Ground-state bootstrap of a loop of three Josephson junctions

Superconducting islands 1 and 2 and the ground, 0, are joined by the junctions 1–0, 1–2 (area 0.5, flux phase π/2) and 2–0. A junction of the default area, 1, has capacitance C and Josephson energy 3, in units of e²/2C. A further capacitance 2C joins each of 1–0 and 2–0. H = 4nᵀc⁻¹n + V, where c is the capacitance matrix in units of C, nⱼ = −i ∂/∂φⱼ counts Cooper pairs, with no cut-off, and
  V = −3 cos φ₁ − 3 cos φ₂ + 1.5 sin(φ₁ − φ₂).
Bound the ground energy E₀ on both sides.

Bounds, including derived ones, are rounded outwards (lower ones down, upper ones up). Gaps and growth factors come from the printed numbers.

Here c = [3.5, −0.5; −0.5, 3.5], so the charging energy is (7n₁² + 2n₁n₂ + 7n₂²)/6. The ground state is invariant under (φ₁, φ₂) → (−φ₂, −φ₁). For an angle θ, write i[H, θ] = 2κm with [θ, m] = i, and V′ = i[m, V]. The stationarity of m sin tθ is the recursion 2κt⟨m cos tθ m⟩ = ⟨V′ sin tθ⟩ − ½κt³⟨cos tθ⟩. For instance, at t = 1:
  θ = φ₁: κ = 7/6, m = (7n₁ + n₂)/7, V′ = (21 sin φ₁ + 3 sin φ₂ + 9 cos(φ₁ − φ₂))/7
    ⟨m cos θ m⟩ = (126 − 49⟨cos φ₁⟩ + 54⟨sin φ₂⟩ − 126⟨cos 2φ₁⟩ − 18⟨cos(φ₁ + φ₂)⟩ + 18⟨cos(φ₁ − φ₂)⟩ + 54⟨sin(2φ₁ − φ₂)⟩)/196
  θ = φ₁ − φ₂: κ = 2, m = 0.5n₁ − 0.5n₂, V′ = 1.5 sin φ₁ − 1.5 sin φ₂ + 1.5 cos(φ₁ − φ₂)
    ⟨m cos θ m⟩ = (3⟨cos φ₁⟩ + 3⟨cos φ₂⟩ − 4⟨cos(φ₁ − φ₂)⟩ − 3⟨cos(2φ₁ − φ₂)⟩ − 3⟨cos(φ₁ − 2φ₂)⟩ + 3⟨sin(2φ₁ − 2φ₂)⟩)/16

For a real periodic F, H is the local energy ε = (H exp F)/exp F plus a positive form in the operators ∂ⱼ − ∂ⱼF. Take
  F = 0.84 cos φ₁ + 0.84 cos φ₂ − 0.38 sin(φ₁ − φ₂)
  ∂₁F = −0.84 sin φ₁ − 0.38 cos(φ₁ − φ₂)
  ∂₂F = −0.84 sin φ₂ + 0.38 cos(φ₁ − φ₂)
  ε = −0.9676 − 2.02 cos φ₁ + 0.3192 sin φ₁ − 2.02 cos φ₂ − 0.3192 sin φ₂ + 0.4116 cos 2φ₁ + 0.1176 cos(φ₁ + φ₂) − 0.1176 cos(φ₁ − φ₂) + 0.74 sin(φ₁ − φ₂) + 0.4116 cos 2φ₂ − 0.3192 sin(2φ₁ − φ₂) − 0.3192 sin(φ₁ − 2φ₂) − 0.1444 cos(2φ₁ − 2φ₂)
A sum of squares proves ε ≥ −4.36, so E₀ ≥ −4.36.

At level L, an operator O combines products of up to L of V's exponentials, and of up to L − 1 with one nⱼ. Every state has ⟨O†O⟩ ≥ 0, and the ground state is stationary and has ⟨O†[H, O]⟩ ≥ 0 too. The least and greatest ⟨H⟩ that they allow bound E₀, by exactly checked semidefinite duals. The gap is from the lower bound to the best trial energy, relative to the zero-point energy, E₀ − min V ≈ 2.73.

L | operators | lower, from ⟨O†O⟩ alone | lower | upper | gap | seconds
1 | 9 | −4.14 | −4.09 | none | 0.078 | 0.08
2 | 33 | −3.893 | −3.8798 | −3.29 | 0.0014 | 0.4
3 | 75 | −3.8787 | −3.875904 | −3.832 | 1.3×10⁻⁵ | 5

Trial states give E₀ ≤ −3.827 (a product state) and E₀ ≤ −3.875869 (all |nⱼ| ≤ 15). With constraints left out at level 2:

restriction | lower | distance from the best trial energy grows by
no exponential multiplies an nⱼ | −3.922 | ×12
only multiples of one term's angle | −3.8812 | ×1.4
⟨O†[H, O]⟩ ≥ 0 only at level 1, stationarity kept | −3.892 | ×4.1
no product of two exponentials | −3.900 | ×6.1
no new operator uses φ₁ − φ₂ | −3.8823 | ×1.6

The constraints bound other means too. The last two columns are uncertified.

mean of | certified at level 2, with ⟨H⟩ ≤ the trial energy | an optimum of ⟨O†O⟩ ≥ 0 at level 1 | product state
cos φ₁ | [0.7452, 0.7490] | 0.75 | 0.75
sin(φ₁ − φ₂) | [−0.4388, −0.4344] | −0.44 | −0.38
n₁² | [0.548, 0.562] | 0.45 | 0.55
n₁n₂ | [−0.1038, −0.0983] | −0.079 | 0 within 10⁻⁴
cos(φ₁ − φ₂) | [0.5222, 0.5279] | 0.53 | 0.51

O = −0.5 cos φ₁ − sin φ₁ + 0.5 cos φ₂ − sin φ₂ has zero mean, ⟨O[H, O]⟩ ≤ 2.283 and ⟨O²⟩ ≥ 0.873, so E₁ − E₀ ≤ 2.616 (diagonalization gives 2.415). With a flux phase of 0 on junction 1–2 instead, level 2 and a trial state put E₀ in [−4.5392, −4.5349], lower by at least 0.658. With a flux phase of π on junction 1–2 instead, level 2 and a trial state put E₀ in [−2.7261, −2.7221], higher by at least 1.14. The harmonic approximation min V + ½Σω, with min V ≈ −6.606 and ω ≈ 2.73, 3.11, gives −3.686, which is provably too high.